Quantum bond vibrations in a C₂₀H₁₆ skeleton with three six-membered rings

In a Su–Schrieffer–Heeger model without Coulomb terms, 20 π electrons in all, each of spin ½, move on 20 carbon atoms, bonded along 1–2–3–4–5–6–7–8–9–10–11–12–13–14–5, 7–12, 11–15–16–17–18–19–20–15. The one-electron matrix h has −t on each of the 22 bonds, and each t is the coordinate of its own untruncated oscillator, with the potential (t − 1)²/κ and the quantum ω. In units of an unstrained bond's hopping, κ = 0.4 and ω = 0.2. Enclose the ground energy E, counted from the free oscillators' zero-point energy.

Bounds are rounded outwards (lower ones down, upper ones up), and both terms of a bond's energy are rounded so as to lower it. The tables' gaps come from the printed numbers.

At t = 1, det(x + h) = (x − 1)²(x + 1)²(x² − 2)(x¹⁴ − 18x¹² + 125x¹⁰ − 423x⁸ + 723x⁶ − 583x⁴ + 184x² − 18). The occupied Hückel levels are −2.432, −2.109, −1.853, −1.534, −1.414, −1.144, −1.000, −1.000, −0.601, −0.423, which before rounding give −27.021. A Lewis structure that doubles 1–2, 3–4, 5–14, 6–7, 8–9, 10–11, 12–13, 15–20, 16–17, 18–19, at t = 1.4, gives E ≤ −10·2.4 = −24.

At any geometry the electrons' energy is at least −tr|X|, with X = h − μ, and tr|X| ≤ tr(A + XA⁻¹X)/2 for every matrix A > 0. That is quadratic in the t's, so H lies above a set of softened harmonic oscillators. For μ = 0 and a diagonal A, each atom adds −A/2. A bond gains −ct², with c the mean of 1/A on its two atoms, and its ground energy is −c/(1 − κc) + (ω/2)(√(1 − κc) − 1).
A = 1.9, as in McClelland's bound, gives E ≥ −20·0.95 − 22(0.6667 + 0.0112) = −33.9138. Better, take A = 1.4 on the one atom with one bond, 1.8 on the 14 atoms with two bonds and 2.2 on the five atoms with three bonds:
one bond of type 1–2: c = 40/63, 1 − κc = 47/63, energy −0.8511 − 0.0137
nine bonds of type 2–2: c = 5/9, 1 − κc = 7/9, energy −0.7143 − 0.0119
nine bonds of type 2–3: c = 50/99, 1 − κc = 79/99, energy −0.633 − 0.0107
three bonds of type 3–3: c = 5/11, 1 − κc = 9/11, energy −0.5556 − 0.0096
So E ≥ −(1·1.4 + 14·1.8 + 5·2.2)/2 − 1·0.8648 − 9·0.7262 − 9·0.6437 − 3·0.5652 = −33.6895.

From above, relaxing the bonds to t = 1 + κp, with p the bond order, moves the levels to −2.98, −2.62, −2.31, −1.94, −1.76, −1.41, −1.27, −1.25, −0.81, −0.60, at an elastic cost of 3.464. From the unrounded levels, that determinant gives E ≤ −30.468, and mixing in states with one phonon and one electron–hole pair gives E ≤ −30.550 (30 ms). The unrounded levels' HOMO–LUMO gap goes from 0.847 to 1.201. The tables give upper minus lower bound relative to the upper bound's gain over Hückel, here 3.529. The choice A = |X|, with μ at the Fermi level, makes the inequality exact at one geometry. At the relaxed one its diagonal is 1.23, 1.72, 1.61, 1.58, 1.97, 1.54, 1.98, 1.60, 1.69, 1.62, 1.90, 1.93, 1.64, 1.63, 1.96, 1.64, 1.69, 1.67, 1.69, 1.64. The first two rows are worked above, and each later bound is a separate certificate with a full matrix A.
A | E ≥ | gap
a number | −33.9138 | 95%
by number of bonds | −33.6895 | 89%
|X| with every t ≈ 1.25 | −30.887 | 9.5%
|X| at the relaxed geometry | −30.817 | 7.6%
optimized (6 ms) | −30.813 | 7.5%

At the relaxed geometry the comparison potential touches the true one and is convex, so for classical nuclei that geometry is the global minimum (to 10⁻⁶ in energy). The optimized A leaves frequencies of 0.76 to 0.90 times ω. Against the determinant it loses 0.345, 1.2% of that in the potential's minimum and 98.8% in zero-point energy, while the phonon admixture gains 0.082. Uncertified:
bonds | Hückel p | relaxed t | mean t in the lower bound
1–2 | 0.87 | 1.36 | 1.36
2–3 | 0.48 | 1.17 | 1.17
3–4 | 0.80 | 1.34 | 1.33
4–5 | 0.44 | 1.16 | 1.16
5–6 | 0.65 | 1.27 | 1.26
5–14 | 0.54 | 1.21 | 1.21
6–7 | 0.57 | 1.22 | 1.22
7–8 | 0.55 | 1.22 | 1.21
7–12 | 0.52 | 1.21 | 1.21
8–9 | 0.71 | 1.29 | 1.29
9–10 | 0.62 | 1.24 | 1.24
10–11 | 0.66 | 1.27 | 1.27
11–12 | 0.52 | 1.21 | 1.20
11–15 | 0.38 | 1.14 | 1.14
12–13 | 0.56 | 1.22 | 1.22
13–14 | 0.74 | 1.30 | 1.30
15–16, 15–20 | 0.61 | 1.25 | 1.24
16–17, 19–20 | 0.68 | 1.27 | 1.27
17–18, 18–19 | 0.66 | 1.26 | 1.26

one change | range of relaxed t | E ≥, relaxed A | E ≥, optimized A | E ≤ | gap
ω = 0.03 | as above | −30.521 | −30.521 | −30.481 | 1.2%
ω = 0.3 | as above | −30.991 | −30.981 | −30.586 | 11%
ω = 0.5 | as above | −31.339 | −31.313 | −30.650 | 18%
ω = 1 | as above | −32.210 | −32.113 | −30.777 | 36%
κ = 0.1 | 1.04 to 1.09 | −27.979 | −27.978 | −27.904 | 8.4%
κ = 0.2 | 1.07 to 1.18 | −28.929 | −28.928 | −28.786 | 8.0%
κ = 0.3 | 1.11 to 1.27 | −29.875 | −29.872 | −29.668 | 7.7%
κ = 1.2 | 1.37 to 2.13 | −38.263 | −38.247 | −37.627 | 5.8%
κ = 1.5 | 1.43 to 2.43 | −41.037 | −41.018 | −40.295 | 5.4%